Zero-point energy of KrF₂ with the exact kinetic energy

In KrF₂, let ρ₁ and ρ₂ be the vectors from the central Kr to the two F atoms, in units of 1.897 Å, and θ the angle between them. Put uᵢ = 1/|ρᵢ|, zᵢ = 1 − uᵢ and d = cos θ + 1. With the commonest isotopes and the centre of mass removed, in cm⁻¹,

H = −0.2466(∇₁² + ∇₂²) − (0.2363∇₁ + 0.2363∇₂)² + V₁ + V₂ + 0.2466(u₁² + u₂²)(77100d + 12300d²) + W,
Vᵢ = 237000zᵢ² − 239000zᵢ³ + 4000000zᵢ⁶,
W = 3800z₁z₂.

The potential was fitted to B3LYP/def2-TZVPP gradients near equilibrium, except for the sixth powers, which were added to keep each Vᵢ above most of its quadratic term. The rounded numbers define H. Bound the lowest of its levels E₀ ≤ E₁ ≤ … with zero angular momentum and no exchange symmetry imposed. All claims are about this model, not about experiment.

Bounds, including any figure marked "at least", are rounded outwards (lower ones down, upper ones up), and the coefficients of inequalities in the safe direction. Gaps and percentages come from the printed bounds.

Three steps lead to a solvable operator below H. The term with the sum of gradients is the central Kr atom's kinetic energy, which is nonnegative and is dropped. By Sturm's theorem Vᵢ ≥ 192000zᵢ². And completing squares, 3800z₁z₂ ≥ −1900(z₁² + z₂²).

At zero angular momentum ψ depends only on the lengths ρᵢ and on c = cos θ, and on ρ₁ρ₂ψ each −∇ᵢ² acts as −∂²/∂ρᵢ² + uᵢ²L², with L² = −∂_c(1 − c²)∂_c. What is left therefore separates, since both bonds see the same angular operator L² + 77100d + 12300d². Its lowest levels λ are at least 392.34 and 1177.66, as found in Legendre polynomials with the potential among high degrees replaced by its minimum.

Each bond is then a Kratzer problem k(−∂²/∂ρ² + λu²) + Dz², with levels D(1 − g/n²) for g = D/k and n = v + ½ + √(g + λ + ¼), v = 0, 1, …. For Kr–F, k = 0.2466 and D = 192000 − 1900 = 190100, so g ≈ 770884 and the lowest has n − √g ≈ 0.723542 and an energy of at least 312.92. Adding the two bonds' energies at the same λ, for quanta (v₁, v₂, angular), gives E₀ ≥ 625.84 from (0, 0, 0), E₁ ≥ 1011.72 from (0, 0, 1), E₂ ≥ 1057.07 from (0, 1, 0) and E₃ ≥ 1057.07 from (1, 0, 0) (300 ms).

That bound on E₀ is 138.4 under the best upper bound below, or 18% of E₀. In the best trial state below (uncertified), the central atom's kinetic energy accounts for 81.1 of it, the lowered stretching curves for 49.5 and the cross terms for 2.0; the other 5.8 is gained by relaxing the state.

Now take ρ₁^886.2 exp(−885ρ₁) ρ₂^886.2 exp(−885ρ₂) (1 − cos θ)^326 times a polynomial in ρ₁, ρ₂ and cos θ. All integrals are rational multiples of its norm (3.2 s). The Ritz energy ε is an upper bound, and with E₁ ≥ 1011.72 and the variance σ², Temple's lower bound is ε − σ²/(1011.72 − ε), provided that the denominator is positive.

degree | functions | ε | σ² | Temple's bound | gap/E₀
0 | 1 | 767 | 2768 | 755 | 1.6%
2 | 10 | 764.35 | 145.3 | 763.75 | 0.079%
4 | 35 | 764.258 | 3.281 | 764.243 | 0.0020%
6 | 84 | 764.25590 | 0.03811 | 764.25574 | 2.1×10⁻⁵%
8 | 165 | 764.255889 | 0.0002885 | 764.255886 | 3.9×10⁻⁷%

So 764.255886 ≤ E₀ ≤ 764.255889 for KrF₂. The harmonic frequencies of this H are 580.45, 485.44, 233.44 and 233.44, and half their sum, 766.385, is too high by at least 2.1. The best state has ⟨zᵢ⟩ = 0.00245 and ⟨d⟩ = 0.0031, uncertified.

Gaps and ratios use the printed bounds unless stated. Intermediate decimals and uncertified values are each rounded from full precision. The final lower bound is the row of degree 8.